A rank-one comparison for the transverse-field Ising model on a graph of five sites and six bonds

Each site has a spin ½ with Pauli matrices X, Y, Z, and a string is a product of these. Enclose the lowest eigenvalue E₀ of
  (a) H = Z₁Z₂ + Z₁Z₃ + 2Z₂Z₃ + 2Z₂Z₄ + 2Z₃Z₄ + 2Z₃Z₅ − 5X₁ − 5X₂ − 4X₃ − 5X₄ − 5X₅
  (b) H = Z₁Z₂ + 2Z₁Z₃ + Z₂Z₃ + Z₂Z₄ + 2Z₃Z₄ + 2Z₃Z₅ − 2X₁ − 3X₂ − 2X₃ − 2X₄ − 2X₅
  (c) H = Z₁Z₂ − Z₁Z₃ − Z₂Z₃ + Z₂Z₄ − Z₃Z₄ + Z₃Z₅ − 2X₁ − 2X₂ − 2X₃ − 2X₄ − 2X₅

Bounds, including intermediate ones, are rounded outwards (lower ones down, upper ones up). Percentages come from the rounded numbers as printed.

(a) Write H = T + V, with T the field. Flipping all spins changes neither. In the Z basis and in binary order from all up, with the first spin kept up, V = 10, 6, 2, −2, −4, 0, −4, 0, 0, −4, 0, −4, −6, −2, 2, 6. Adding the two minima gives E₀ ≥ −24 − 6 = −30.

By Perron–Frobenius the ground state is even under that flip, and an even excitation of T's ground state φ reverses at least two X's. In the even sector, T's lowest level is −24 and its next is Δ = 2(4 + 5) = 18 higher, so there T ≥ −6 − 18|φ⟩⟨φ|. With D = V + 18.86, this gives H + 24.86 ≥ D − Δ|φ⟩⟨φ|. As D is positive, the right side is nonnegative just when ⟨φ|D⁻¹|φ⟩ ≤ 1/Δ, and φ weights all configurations equally. Counting equal values of V together, 16⟨φ|D⁻¹|φ⟩ is
  1/12.86 + 4/14.86 + 2/16.86 + 4/18.86 + 2/20.86 + 2/24.86 + 1/28.86 ≤ 0.8887 ≤ 16/18,
which proves E₀ ≥ −24.86.

For an upper bound, start from the state with X₁ = X₂ = X₃ = X₄ = X₅ = 1. With c = cos θ and s = sin θ, U = exp(iθG/2) has U†PU = cP + i·sPG if P anticommutes with G. Apply U in turn for
  G = Y₃Z₅, c₁ = 40/41, s₁ = −9/41
  G = Z₃Y₄, c₂ = 40/41, s₂ = −9/41
  G = Z₂Y₃, c₃ = 40/41, s₃ = −9/41
Only products of the fixed strings have nonzero means in the starting state, so ⟨Z₁Z₂⟩ = ⟨Z₁Z₃⟩ = ⟨Z₂Z₄⟩ = 0, ⟨Z₂Z₃⟩ = c₁c₂s₃ = −14400/68921, ⟨Z₃Z₄⟩ = s₂c₃ = −360/1681, ⟨Z₃Z₅⟩ = s₁c₃ = −360/1681, ⟨X₁⟩ = 1, ⟨X₂⟩ = c₃ = 40/41, ⟨X₃⟩ = c₁c₂c₃ = 64000/68921, ⟨X₄⟩ = c₂ = 40/41, ⟨X₅⟩ = c₁ = 40/41. This gives ⟨H⟩ = 2·(−14400/68921) + 2·(−360/1681) + 2·(−360/1681) − 5 − 5·(40/41) − 4·(64000/68921) − 5·(40/41) − 5·(40/41) ≤ −24.6230.

Hence −24.86 ≤ E₀ ≤ −24.6230, a gap of 38% of the trial energy's depth below the lowest level of the field alone (at −24). Numerically (uncertified) E₀ ≈ −24.8277, so the upper bound has 86% of the slack.

(b) Now V = 9, 5, 3, −1, −5, −1, −3, 1, 3, −1, 1, −3, −7, −3, −1, 3. Adding the two minima gives E₀ ≥ −11 − 7 = −18.

In the even sector, T's lowest level is −11 and its next is Δ = 2(2 + 2) = 8 higher, so there T ≥ −3 − 8|φ⟩⟨φ|. With D = V + 9.81, this gives H + 12.81 ≥ D − Δ|φ⟩⟨φ|. Then 16⟨φ|D⁻¹|φ⟩ is
  1/2.81 + 1/4.81 + 3/6.81 + 4/8.81 + 2/10.81 + 3/12.81 + 1/14.81 + 1/18.81 ≤ 1.9983 ≤ 16/8,
which proves E₀ ≥ −12.81.

For an upper bound, start from the state with X₁ = X₂ = X₃ = X₄ = X₅ = 1. Apply U in turn for
  G = Y₃Z₄, c₁ = 15/17, s₁ = −8/17
  G = Y₁Z₃, c₂ = 15/17, s₂ = −8/17
  G = Z₃Y₅, c₃ = 15/17, s₃ = −8/17
Then ⟨Z₁Z₂⟩ = ⟨Z₂Z₃⟩ = ⟨Z₂Z₄⟩ = 0, ⟨Z₁Z₃⟩ = s₂ = −8/17, ⟨Z₃Z₄⟩ = s₁ = −8/17, ⟨Z₃Z₅⟩ = s₃ = −8/17, ⟨X₁⟩ = c₂ = 15/17, ⟨X₂⟩ = 1, ⟨X₃⟩ = c₁c₂c₃ = 3375/4913, ⟨X₄⟩ = c₁ = 15/17, ⟨X₅⟩ = c₃ = 15/17. This gives ⟨H⟩ = 2·(−8/17) + 2·(−8/17) + 2·(−8/17) − 2·(15/17) − 3 − 2·(3375/4913) − 2·(15/17) − 2·(15/17) ≤ −12.4915.

Hence −12.81 ≤ E₀ ≤ −12.4915, a gap of 21% of the trial energy's depth below the lowest level of the field alone (at −11). Numerically E₀ ≈ −12.6896, so the upper bound has 62% of the slack.

(c) Now V = 0, −2, 0, −2, 4, 6, 0, 2, −2, −4, 2, 0, −2, 0, −2, 0. Adding the two minima gives E₀ ≥ −10 − 4 = −14.

In the even sector, T's lowest level is −10 and its next is Δ = 2(2 + 2) = 8 higher, so there T ≥ −2 − 8|φ⟩⟨φ|. With D = V + 8.64, this gives H + 10.64 ≥ D − Δ|φ⟩⟨φ|. Then 16⟨φ|D⁻¹|φ⟩ is
  1/4.64 + 5/6.64 + 6/8.64 + 2/10.64 + 1/12.64 + 1/14.64 ≤ 1.9984 ≤ 16/8,
which proves E₀ ≥ −10.64.

For an upper bound, start from the state with X₁ = X₂ = X₃ = X₄ = X₅ = 1. Apply U in turn for
  G = Z₃Y₅, c₁ = 24/25, s₁ = −7/25
  G = Y₂Z₄, c₂ = 24/25, s₂ = −7/25
  G = Y₁Z₂, c₃ = 24/25, s₃ = −7/25
  G = Z₃Y₄, c₄ = 40/41, s₄ = 9/41
Then ⟨Z₁Z₂⟩ = s₃ = −7/25, ⟨Z₁Z₃⟩ = ⟨Z₂Z₃⟩ = 0, ⟨Z₂Z₄⟩ = s₂c₄ = −56/205, ⟨Z₃Z₄⟩ = c₂s₄ = 216/1025, ⟨Z₃Z₅⟩ = s₁ = −7/25, ⟨X₁⟩ = c₃ = 24/25, ⟨X₂⟩ = c₂c₃ = 576/625, ⟨X₃⟩ = c₁c₄ = 192/205, ⟨X₄⟩ = c₂c₄ = 192/205, ⟨X₅⟩ = c₁ = 24/25. This gives ⟨H⟩ = −7/25 − 56/205 − 216/1025 − 7/25 − 2·(24/25) − 2·(576/625) − 2·(192/205) − 2·(192/205) − 2·(24/25) ≤ −10.4734.

Hence −10.64 ≤ E₀ ≤ −10.4734, a gap of 35% of the trial energy's depth below the lowest level of the field alone (at −10). Numerically E₀ ≈ −10.6193, so the upper bound has 88% of the slack.